Three proposed lower bounds for masses 5, 1 and 4 and charges −1, −1/2 and 3

In the 3D continuum (ħ = 1), three particles with masses 5, 1 and 4 and charges −1, −1/2 and 3 have
H = p₁²/10 + p₂²/2 + p₃²/8 + 1/(2r₁₂) − 3/r₁₃ − 3/(2r₂₃).
E is the bottom of the spectrum at zero total momentum.
Test these claims.
(a) p₃² = (p₁ + p₂)² ≤ 2p₁² + 2p₂² decouples the particles, with masses 10/7 and 2/3. Dropping the repulsion, E ≥ −(10/7)·3²/2 − (2/3)·(3/2)²/2.
(b) With reduced masses 20/9 and 0.8, the cross term p₁·p₂ vanishes for s orbitals and the repulsion is positive, so E ≥ −10 − 0.9.
(c) With reduced masses the bare state is exp(−20r₁₃/3 − 1.2r₂₃), where ⟨r₁₂⟩ ≤ 1.277. Bazley's projection gives E ≥ −10.9 + min((1/2)/1.277, 0.675).

Final and intermediate bounds are rounded outwards (lower ones down, upper ones up) unless marked otherwise, with their coefficients rounded in the safe direction and the masses around a fixed centre up. The gap comes from the printed bounds.

1. A trial state. Any state's mean energy bounds E from above. Put r₁₂ = x + y, r₁₃ = x + z, r₂₃ = y + z, with volume r₁₂r₁₃r₂₃ dx dy dz. For the weight exp(−αx − βy − γz), let Π = αβγ. In units of 1/Π³, the overlap (the integral of 1) is 2(α + β + γ)(αβ + αγ + βγ) − 4Π, and the integral of 1/r₁₂ is 2α²β² + (α + β + γ)Π. By parts, ψ = e^(−F) has ⟨p²⟩ = ⟨∇²F⟩/2. Take ψ = exp(−r₁₂/2 − 7r₁₃ − r₂₃/2).
ψ² has (α, β, γ) = (15, 2, 15), Π = 450 and overlap 2·32·285 − 4·450 = 16440. 1/r₁₂ gives 2·30² + 14400 = 16200, 1/r₁₃ gives 2·225² + 14400 = 115650 and 1/r₂₃ gives 2·30² + 14400 = 16200.
Then p₁² gives (1/2)·16200 + 7·115650 = 817650, p₂² gives (1/2)·16200 + (1/2)·16200 = 16200 and p₃² gives 7·115650 + (1/2)·16200 = 817650. The kinetic energy is 0.1·817650 + (1/2)·16200 + (1/8)·817650 = 768285/4 and the net attraction is −(1/2)·16200 + 3·115650 + (3/2)·16200 = 363150.
Multiplying the exponents by λ gives ⟨H⟩ ≤ 11.68317λ² − 22.08941λ. At λ ≈ 0.9454, E ≤ −22.08941²/(4·11.68317) ≤ −10.4411.

2. A bound that holds. Since p₃² = (p₁ + p₂)² = 0.68p₁² − 17p₂²/8 + (25/8)(0.32p₁ + p₂)², the kinetic energy is at least that of masses 2.71 and 2.14 around a fixed centre. Without 1/(2r₁₂) the ground state is exp(−8.13r₁₃ − 3.21r₂₃), at −12.195 − 2.4075 = −14.6025, and the next level is 1.805625 higher. The bare ground state has ⟨r₁₂⟩ = 3/16.26 + 3/6.42 − (3·8.13² + 7·8.13·3.21 + 3·3.21²)/(2·11.34³) ≤ 0.5106, so by Cauchy–Schwarz 1/(2r₁₂) is at least (1/2)/0.5106 times its projector. That lifts this one state and leaves the next level where it is.
E ≥ −14.6025 + min((1/2)/0.5106, 1.805625) ≥ −13.6233.

3. The claims.
(a) comes to −7.1786 (rounded down), and is false: the trial state lies at least 3.2625 below it. That raises the kinetic energy, where a lower bound has to lower it.
(b) comes to −10.9, which the bounds here don't decide. The argument fails. The term (1/4)p₁·p₂ takes both signs, and a correlated state can make it negative.
(c) comes to about −10.5085, which the bounds here don't decide. The argument fails. That state isn't an eigenfunction without repulsion. The term (1/4)p₁·p₂ takes both signs, and a correlated state can make it negative.

Result: −13.6233 ≤ E ≤ −10.4411. The gap is 30.5% of the trial state's total binding, 10.4411.